The total spin of the ground state of a Heisenberg magnet on an open chain of five sites

Site i has spin sᵢ and spin vector Sᵢ (ħ = 1). How large can the total spin of a ground state be, and how much does a larger spin cost?
  (a) H = S₁·S₂ + S₂·S₃ + S₃·S₄ + S₄·S₅, with spin 1/2 on sites 1, 3 and 5; 1 on sites 2 and 4
  (b) H = S₁·S₂ + 2S₂·S₃ + 2S₃·S₄ + S₄·S₅, with all spins 1

(a) First take the state with
  S₁ and S₂ coupled to spin 1/2 up, with scalar product −1 and ⟨S₁ᶻ⟩ = −1/6, ⟨S₂ᶻ⟩ = 2/3
  S₃ + S₅ (spin 1) and S₄ coupled to spin 0, with scalar product −2
The moments follow from a rule: if spins p and q are coupled to total spin S with Sᶻ = S, the first has the mean z component [S(S+1) + p(p+1) − q(q+1)]/(2S + 2). In a group of sites at its largest spin p, Sᵢ acts as sᵢ/p times the group's spin, and an inner bond gives sᵢsⱼ. A bond between separate factors of the state gives ⟨Sᵢᶻ⟩⟨Sⱼᶻ⟩. This gives ⟨H⟩ = −1 − 1 − 1 = −3.

If the spins of two groups of sites add up to p ≥ q, the scalar product of their spin vectors is at least −q(p + 1). Two groups of sites whose spins add up to p and q have, at total spin S, a scalar product of at least [S(S+1) − p(p+1) − q(q+1)]/2. When a block's field μ equals one of its allowed values of S, S(S+1)/2 − μS is least there. A multiplet of spin 3/2 or more has a member with Σᵢ Sᵢᶻ ≥ 3/2. On it, write H as the sum of the left sides in
  (2/5)[S₁·S₂ − (3/2)(S₁ + S₂)ᶻ] ≥ (2/5)[(15/4 − 3/4 − 2)/2 − 9/4] = −7/10
  (2/5)[S₄·S₅ − (3/2)(S₄ + S₅)ᶻ] ≥ (2/5)[(15/4 − 2 − 3/4)/2 − 9/4] = −7/10
  (3/5)[S₂·(S₁ + S₃) − (S₁ + S₂ + S₃)ᶻ] ≥ (3/5)[(2 − 2·2)/2 − 1] = −6/5
  (2/5)S₃·(S₂ + S₄) ≥ −(2/5)·(1/2)·3 = −3/5
  (3/5)[S₄·(S₃ + S₅) − (S₃ + S₄ + S₅)ᶻ] ≥ −6/5
  (6/5)Σᵢ Sᵢᶻ ≥ 9/5
The shared terms add up: 2/5 + 3/5 = 1 for S₁·S₂, S₄·S₅, S₃·S₄; −(2/5)·(3/2) − 3/5 + 6/5 = 0 for S₁ᶻ, S₂ᶻ, S₄ᶻ, S₅ᶻ; 3/5 + 2/5 = 1 for S₂·S₃; −3/5 − 3/5 + 6/5 = 0 for S₃ᶻ. So its energy is at least −13/5 = −2.6.

Every ground state therefore has spin 1/2, and reaching spin 3/2 costs at least −13/5 + 3 = 2/5 = 0.4. Numerically (uncertified) the two energies are −3.382 and −2.240, so that is 35% of the true cost.

(b) First take the state with
  S₂ + S₄ (spin 2) and S₁ + S₃ + S₅ (spin 3) coupled to spin 1 up, with scalar product −8 and ⟨S₁ᶻ⟩ = ⟨S₃ᶻ⟩ = ⟨S₅ᶻ⟩ = 2/3, ⟨S₂ᶻ⟩ = ⟨S₄ᶻ⟩ = −1/2
This gives ⟨H⟩ = −4/3 + 2·(−4/3) + 2·(−4/3) − 4/3 = −8.

A multiplet of spin 3 or more has a member with Σᵢ Sᵢᶻ ≥ 3. On it, write H as the sum of the left sides in
  2(−S₁ᶻ) ≥ −2
  2(−S₅ᶻ) ≥ −2
  S₁·S₂ − 2(S₁ + S₂)ᶻ ≥ (6 − 2·2)/2 − 4 = −3
  2[S₂·S₃ − (S₂ + S₃)ᶻ] ≥ 2[(2 − 2·2)/2 − 1] = −4
  2[S₃·S₄ − (S₃ + S₄)ᶻ] ≥ −4
  S₄·S₅ − 2(S₄ + S₅)ᶻ ≥ −3
  4Σᵢ Sᵢᶻ ≥ 12
Here −2 − 1·2 + 4 = 0 for S₁ᶻ, S₅ᶻ, S₄ᶻ; −1·2 − 2 + 4 = 0 for S₂ᶻ; −2 − 2 + 4 = 0 for S₃ᶻ. So its energy is at least −6.

Every ground state therefore has spin at most 2, and reaching spin 3 costs at least −6 + 8 = 2. Numerically the two energies are −8.619 and −4.838, so that is 53% of the true cost.